A screened interlayer exciton in a magnetic field

For layers 3 apart with screening length r₀ = 10, the attraction is modelled as v = ∫₀^∞ e^(−t) dt/√(r² + 9 + 100t²). In excitonic units the relative motion in the continuum plane has H = −½∇² + V, with V = −v + 0.00125r² for equal masses and zero pseudomomentum in a field B = 0.1. Enclose E, the lowest level with angular momentum m = 0.

Bounds are rounded outwards (lower ones down, upper ones up), and coefficients so as to lower each tangent and raise the parabola. Gaps and percentages come from the printed numbers.

Near 0, v ≈ 0.1565, and far out v ≈ 1/r − 104.5/r³. Since V ≥ −1/r, the Coulomb level with no nodes, n = 1/2, gives E ≥ −1²/(2·0.5²) = −2. V is convex in 1/r, so it lies above its tangent at r = 2.3, −0.0911 − 0.09431/r. Hence E ≥ −0.0911 − 0.09431²/(2·0.5²) ≥ −0.1089. V is concave in r², so it lies below the parabola −0.1431 + 0.002807r² that touches at r = 3.7. Its frequency is ω = √0.005614, so E ≤ −0.1431 + ω ≤ −0.0681.

The positive function ψ = (r + 17)^(25.5) exp(−1.5r) has
  Hψ/ψ = V − 1.125 + 39/(r + 17) − 312.375/(r + 17)².
Interval arithmetic shows that this exceeds −0.076 everywhere, so by Barta's theorem E does too.
Some values, each from the unrounded v:
r | r·v | V | tangent | parabola | Hψ/ψ
0.1 | 0.0156 | −0.156 | −1.03 | −0.143 | −0.0690
0.3 | 0.0468 | −0.156 | −0.405 | −0.143 | −0.0704
0.8 | 0.123 | −0.153 | −0.209 | −0.141 | −0.0729
2 | 0.285 | −0.137 | −0.138 | −0.132 | −0.0749
3 | 0.390 | −0.119 | −0.123 | −0.118 | −0.0748
5 | 0.540 | −0.0767 | −0.110 | −0.0729 | −0.0744
8 | 0.674 | −0.00424 | −0.103 | 0.0365 | −0.0690
20 | 0.873 | 0.456 | −0.0958 | 0.980 | 0.157

Temple's E ≥ ⟨H⟩ − variance/(ρ − ⟨H⟩) needs a floor ρ under all but one level of m = 0. The tangent at r = 4.7, with n = 3/2, gives 0.0197 − 0.4847²/(2·1.5²) ≥ −0.0326. Counting nodes in a staircase below V gives ρ = 0.049. The trial φ = (1 + 0.45r)exp(−0.45r) has Hφ = (0.2025 − 0.0455625r)exp(−0.45r) + Vφ, so ⟨H⟩ ≈ 0.0338 − 0.1263 + 0.0206 = −0.0719, the first term being kinetic, with variance 7.07e-4. Subtracting 7.07e-4/0.121 gives E ≥ −0.0778.

Lehmann's and Ritz's bounds from (1 + αr)exp(−αr), with a geometric sequence of α chosen afresh in each row. The moments (uncertified) are Ritz's, and the variance is that of the mixture with the highest Temple bound. Gaps are relative to the last ⟨v⟩.
functions | first α | ratio | ⟨r⟩ | ⟨v⟩ | variance | lower | upper | gap/⟨v⟩ | seconds, given the α
1 | 0.45 | – | 3.46 | 0.126 | 7.1e-4 | −0.0778 | −0.0719 | 0.046 | 0.06
2 | 0.54 | 1.3 | 3.43 | 0.126 | 1.3e-4 | −0.0747 | −0.0735 | 0.0094 | 0.03
3 | 0.63 | 1.2 | 3.36 | 0.127 | 3.8e-5 | −0.07425 | −0.07398 | 0.0021 | 0.03
5 | 0.5 | 1.2 | 3.34 | 0.127 | 1.8e-5 | −0.074151 | −0.074128 | 1.8e-4 | 0.05
8 | 0.6 | 1.2 | 3.34 | 0.127 | 3.9e-7 | −0.07413813 | −0.07413717 | 7.6e-6 | 0.07
12 | 0.4 | 1.2 | 3.34 | 0.127 | 2.6e-9 | −0.074137448 | −0.074137429 | 1.5e-7 | 0.09

So −0.074137448 ≤ E ≤ −0.074137429. Half of the variance comes from r < 3.2 with one function, and from r < 18 with 12. Relative to ⟨v⟩, the earlier lower bounds fall short of the best upper one by 1520% (Coulomb), 27% (tangent) and 1.5% (Barta).

Varying r₀:
r₀ | tangent | parabola | lower | upper
3.5 | −0.1752 | −0.1209 | −0.13126 | −0.13125
7 | −0.1317 | −0.0868 | −0.09413 | −0.09412
10 | −0.1089 | −0.0681 | −0.07414 | −0.07413
14 | −0.0882 | −0.0511 | −0.05592 | −0.05591
28 | −0.0518 | −0.0199 | −0.02276 | −0.02274